Kambe's coupling scheme for a Heisenberg magnet on a graph of five sites and eight bonds

Site i has spin sᵢ and spin vector Sᵢ (ħ = 1). Find the lowest eigenvalue E₀, and the fields h at which the magnetization jumps when −hΣᵢ Sᵢᶻ is added, for
  (a) H = S₁·S₄ + S₁·S₅ − 2S₂·S₃ + S₂·S₄ + S₂·S₅ + S₃·S₄ + S₃·S₅ − 2S₄·S₅, with all spins 1/2
  (b) H = 2S₁·S₄ + 2S₁·S₅ + S₂·S₃ + 2S₂·S₄ + 2S₂·S₅ + 2S₃·S₄ + 2S₃·S₅ + 2S₄·S₅, with spin 1/2 on sites 1, 2 and 3; 5/2 on sites 4 and 5
  (c) H = 2S₁·S₄ + 2S₁·S₅ − 2S₂·S₃ + 2S₂·S₄ + 2S₂·S₅ + 2S₃·S₄ + 2S₃·S₅ − S₄·S₅, with spin 1/2 on sites 1, 2 and 3; 5/2 on sites 4 and 5
  (d) H = 3S₁·S₄ + 3S₁·S₅ − S₂·S₃ + 3S₂·S₄ + 3S₂·S₅ + 3S₃·S₄ + 3S₃·S₅ + 6S₄·S₅, with all spins 3/2

(a) Let A = S₂ + S₃, B = S₁ + A, C = S₄ + S₅, S = B + C. Then
  H = −2S₂·S₃ − 2S₄·S₅ + B·C = −A² − (1/2)B² − (3/2)C² + (1/2)S² + 3.
These squares commute, a group of spin p has the square p(p + 1), and only the triangle rule ties their spins. For each spin of each group, keep the least sum of the terms within it, with the spins of its two parts that reach it:
  For A, spin 0 gives 0; 1 gives −2
  For B, spin 1/2 from (1/2, 1) gives −2 − 3/8 = −19/8; 3/2 from (1/2, 1) gives −2 − 15/8 = −31/8
  For C, spin 0 gives 0; 1 gives −3
  For S, spin 1/2 from (3/2, 1) gives −31/8 − 3 + 3/8 = −13/2; 3/2 from (3/2, 1) gives −31/8 − 3 + 15/8 = −5; 5/2 from (3/2, 1) gives −31/8 − 3 + 35/8 = −5/2

So E₀ = −13/2 + 3 = −7/2, at total spin 1/2. Every square is at its own optimum. The slopes of the lower convex hull of the last line are the fields: the magnetization jumps to 3/2 at h = 3/2 and to 5/2 at h = 5/2.

(b) With the same groups,
  H = S₂·S₃ + 2S₄·S₅ + 2B·C = (1/2)A² − B² + S² − 73/4.
The least partial sums are
  For A, spin 0 gives 0; 1 gives 1
  For B, spin 1/2 from (1/2, 0) gives −3/4; 3/2 from (1/2, 1) gives 1 − 15/4 = −11/4
  For C, spin 0 gives 0; 1 gives 0; 2 gives 0; 3 gives 0; 4 gives 0; 5 gives 0
  For S, spin 1/2 from (3/2, 1) gives −11/4 + 3/4 = −2; 3/2 from (3/2, 0) gives −11/4 + 15/4 = 1; 5/2 from (3/2, 1) gives −11/4 + 35/4 = 6; 7/2 from (3/2, 2) gives −11/4 + 63/4 = 13; 9/2 from (3/2, 3) gives −11/4 + 99/4 = 22; 11/2 from (3/2, 4) gives −11/4 + 143/4 = 33; 13/2 from (3/2, 5) gives −11/4 + 195/4 = 46

So E₀ = −2 − 73/4 = −81/4, at total spin 1/2. Minimizing each square separately would give −85/4, 4.9% too low. The magnetization jumps to 3/2 at h = 3, to 5/2 at h = 5, to 7/2 at h = 7, to 9/2 at h = 9, to 11/2 at h = 11 and to 13/2 at h = 13.

(c) With the same groups,
  H = −2S₂·S₃ − S₄·S₅ + 2B·C = −A² − B² − (3/2)C² + S² + 41/4.
The least partial sums are
  For A, spin 0 gives 0; 1 gives −2
  For B, spin 1/2 from (1/2, 1) gives −2 − 3/4 = −11/4; 3/2 from (1/2, 1) gives −2 − 15/4 = −23/4
  For C, spin 0 gives 0; 1 gives −3; 2 gives −9; 3 gives −18; 4 gives −30; 5 gives −45
  For S, spin 1/2 from (3/2, 2) gives −23/4 − 9 + 3/4 = −14; 3/2 from (3/2, 3) gives −23/4 − 18 + 15/4 = −20; 5/2 from (3/2, 4) gives −23/4 − 30 + 35/4 = −27; 7/2 from (3/2, 5) gives −23/4 − 45 + 63/4 = −35; 9/2 from (3/2, 5) gives −23/4 − 45 + 99/4 = −26; 11/2 from (3/2, 5) gives −23/4 − 45 + 143/4 = −15; 13/2 from (3/2, 5) gives −23/4 − 45 + 195/4 = −2

So E₀ = −35 + 41/4 = −99/4, at total spin 7/2. Minimizing each square separately would give −159/4, 61% too low. The magnetization jumps to 9/2 at h = 9, to 11/2 at h = 11 and to 13/2 at h = 13.

(d) With the same groups,
  H = −S₂·S₃ + 6S₄·S₅ + 3B·C = −(1/2)A² − (3/2)B² + (3/2)C² + (3/2)S² − 75/4.
The least partial sums are
  For A, spin 0 gives 0; 1 gives −1; 2 gives −3; 3 gives −6
  For B, spin 1/2 from (3/2, 2) gives −3 − 9/8 = −33/8; 3/2 from (3/2, 3) gives −6 − 45/8 = −93/8; 5/2 from (3/2, 3) gives −6 − 105/8 = −153/8; 7/2 from (3/2, 3) gives −6 − 189/8 = −237/8; 9/2 from (3/2, 3) gives −6 − 297/8 = −345/8
  For C, spin 0 gives 0; 1 gives 3; 2 gives 9; 3 gives 18
  For S, spin 1/2 from (7/2, 3) gives −237/8 + 18 + 9/8 = −21/2; 3/2 from (9/2, 3) gives −345/8 + 18 + 45/8 = −39/2; 5/2 from (9/2, 2) gives −345/8 + 9 + 105/8 = −21; 7/2 from (9/2, 1) gives −345/8 + 3 + 189/8 = −33/2; 9/2 from (9/2, 0) gives −345/8 + 297/8 = −6; 11/2 from (9/2, 1) gives −345/8 + 3 + 429/8 = 27/2; 13/2 from (9/2, 2) gives −345/8 + 9 + 585/8 = 39; 15/2 from (9/2, 3) gives −345/8 + 18 + 765/8 = 141/2

So E₀ = −21 − 75/4 = −159/4, at total spin 5/2. Minimizing each square separately would give −243/4, 53% too low. The magnetization jumps to 7/2 at h = 9/2, to 9/2 at h = 21/2, to 11/2 at h = 39/2, to 13/2 at h = 51/2 and to 15/2 at h = 63/2.